Error bounds on the spatial extent of AlS⁺

AlS⁺ has a bond of 2.01 Å, with z pointing from Al to S. Ĥ is the Coulomb Hamiltonian of 8 electrons (20 more are frozen) in 8 orbitals: 7σ² 8σ² 3π⁴ of Hartree–Fock (RHF) in cc-pVTZ, and the 4 virtual combinations closest to the STO-3G space. Its rounded integrals define a finite-basis problem, not the continuum one. Energies are in mEh, with totals counted from E(RHF) = −639.129 Eh. The Fock levels are 7σ −1123 (85% on S), 8σ −680 (53% on Al), 3π −595 (87% on S), 9σ −268 (65% on Al), 4π −17 (87% on Al) and 10σ 280 (66% on Al). Percentages are uncertified weights of orbitals on atoms and, below, of vectors in excitations i → a of the RHF determinant (only the largest are listed).

ψ is the lowest of 492 ¹A₁ states (in C₂v), and A is the spatial extent, Σr² over the 8 active electrons, about the centre of nuclear charge (in a₀²). Operators are projected on these states. Enclose ⟨A⟩ in ψ from the means E, a and standard deviations σ, Δ of Ĥ, A in trial states φ: configuration interaction truncated by excitation rank. A sharp floor under the second level may be used. Bounds are rounded outwards. Widths are taken from the printed bounds; other table entries, intermediate steps and diagnostics use unrounded values.

As an exception, ratios quoted in the text come from the printed numbers. Bounds on sin θ are rounded up, and the worst-case cos θ down.

The one-electron matrix of A has the rounded eigenvalues 2.86, 5.41, 7.36 (×2), 9.75 (×2), 10.02, 15.5. Filling the unrounded ones from either end with 4 pairs gives A₋ = 45.9 ≤ A ≤ A₊ = 90.1. Shell by shell, RHF gives 2×5.364 (7σ) + 2×9.618 (8σ) + 4×7.506 (3π) ≈ 59.99. The determinant's Δ² = 2×2.97² (8σ → 9σ) + 2×2.79² (8σ → 10σ) + 2×2.71² (7σ → 9σ) + 2×1.01² (7σ → 10σ) + 4×0.581² (3π → 4π) ≈ 7.16², and its σ² = 245² is 26% 8σ 3π → 9σ 4π, 17% 8σ² → 9σ² and 14% 3π² → 4π². The second ¹A₁ level (63% 8σ → 9σ), rounded down, is β = 135. A verified Cholesky factorization of Ĥ − β plus a rank-one term proves that only ψ lies below it (this step needs the whole matrix, and is not timed below).

Write ψ = φ cos θ + χ sin θ, with χ ⊥ φ. Any admixture of levels above β adds to the spread of φ's energy, so (Temple, Eckart) tan θ ≤ σ/(β − E), which for CISD is 93.49/(135 + 62.9): at worst, sin θ = 0.4272 and cos θ = 0.9041. If B ⪰ 0 has mean b in φ, Cauchy–Schwarz gives ⟨B⟩ ≥ ⟨ψ|B|φ⟩²/b ≥ (b cos θ − Δ sin θ)²/b for a positive bracket (Weinhold). Here a = 60.61 and Δ = 6.336. For B = A − 45.9 the bracket is 14.71×0.9041 − 6.336×0.4272 = 10.59, so ⟨A⟩ ≥ 45.9 + 10.59²/14.71 ≈ 53.5. For B = 90.1 − A the bracket is 29.49×0.9041 − 6.336×0.4272 = 23.96, so ⟨A⟩ ≤ 90.1 − 23.96²/29.49 ≈ 70.7.

The same steps for each trial state, with the milliseconds taken to find it, give:
φ | dimension | ms | E | σ | a | Δ | sin θ ≤ | lower | upper
RHF | 1 | <0.1 | 0.0 | 245 | 59.99 | 7.16 | 0.877 | A₋ | 87.9
CISD | 51 | 0.5 | −62.9 | 93.5 | 60.61 | 6.34 | 0.428 | 53.5 | 70.7
CISDT | 159 | 1 | −65.6 | 55.7 | 60.50 | 6.26 | 0.268 | 56.4 | 65.8
CISDTQ | 333 | 5 | −67.3 | 24.6 | 60.55 | 6.24 | 0.121 | 58.8 | 62.5
CISDTQ5 | 441 | 9 | −67.5 | 3.76 | 60.55 | 6.23 | 0.0186 | 60.31 | 60.80
CISDTQ56 | 485 | 11 | −67.5 | 1.26 | 60.55 | 6.23 | 0.00622 | 60.47 | 60.64

The RHF value, 59.987, is first excluded by CISDTQ5, and CISDTQ56 proves that correlation in this space raises ⟨A⟩ by 0.48 to 0.66 a₀². The width at CISDTQ56 is 30% of 0.565, the distance from RHF's 59.987 to the uncertified true 60.552.

Diagonalization (uncertified) gives E₀ = −67.51 and ⟨A⟩ = 60.552, and locates the slack. For some of the trial states, the table compares the bound on sin θ that an exact E₀ would allow with the true value, and then shows what the error χ is made of and how much it changes ⟨A⟩:
φ | E − E₀ | Eckart's √((E − E₀)/(β − E₀)) | true sin θ | χ | unsigned cosine of χ and (A − a)φ | linear term, sin 2θ ⟨χ, Aφ⟩ | ⟨A⟩ − a
CISD | 4.6 | 0.16 | 0.057 | 44% triples | 0.091 | −0.066 | −0.055
CISDT | 1.9 | 0.099 | 0.039 | 79% quadruples | 0.093 | 0.046 | 0.048
CISDTQ | 0.24 | 0.035 | 0.011 | 85% 5-fold excitations | 0.016 | −0.0022 | −0.0017
CISDTQ5 | 0.0034 | 0.0042 | 0.00097 | 85% 6-fold excitations | 0.0053 | −6.4×10⁻⁵ | −5.6×10⁻⁵
CISDTQ56 | 0.00032 | 0.0013 | 0.00027 | 93% 7-fold excitations | 0.0031 | 1.0×10⁻⁵ | 1.1×10⁻⁵

At CISDT, the bound on sin θ is 6.9 times the truth: it allows for an error only 203 above E₀, while the root-mean-square excitation is 1410. For CISDT, (A − a)φ is 92% singles and χ mainly quadruples, and taking the two as parallel overstates the linear term 11-fold.

With CISDTQ56's sin θ ≤ 0.00622, other observables are bounded too:
observable | range | RHF | a | Δ | lower | upper
electron repulsion, Σ1/r_ij over pairs of the 8 active electrons (in Eh) | [8.11, 12.67] | 10.336 | 10.120 | 0.825 | 10.110 | 10.131
dipole moment μ_z, Σqz over all charges q, about the centre of nuclear charge (in D) | [−23.4, 53.4] | −7.81 | −6.46 | 7.13 | −6.55 | −6.36

Varying Al–S, with new orbitals, CISDTQ56 gives:
Al–S | β − E | σ | sin θ ≤ | range | a | Δ | lower | upper
1.70 Å | 207 | 1.37 | 0.00660 | [40.8, 79.1] | 52.29 | 4.99 | 52.22 | 52.36
2.01 Å | 203 | 1.26 | 0.00622 | [45.9, 90.1] | 60.55 | 6.23 | 60.47 | 60.64
2.40 Å | 90 | 0.543 | 0.00601 | [54.1, 106.9] | 72.98 | 8.27 | 72.88 | 73.09
2.70 Å | 53 | 0.178 | 0.00339 | [61.6, 121.7] | 84.11 | 9.95 | 84.03 | 84.18
3.20 Å | 49 | 0.0215 | 0.000437 | [76.6, 149.6] | 104.368 | 12.3 | 104.356 | 104.379

So ⟨A⟩ rises at each step from 1.70 Å to 3.20 Å.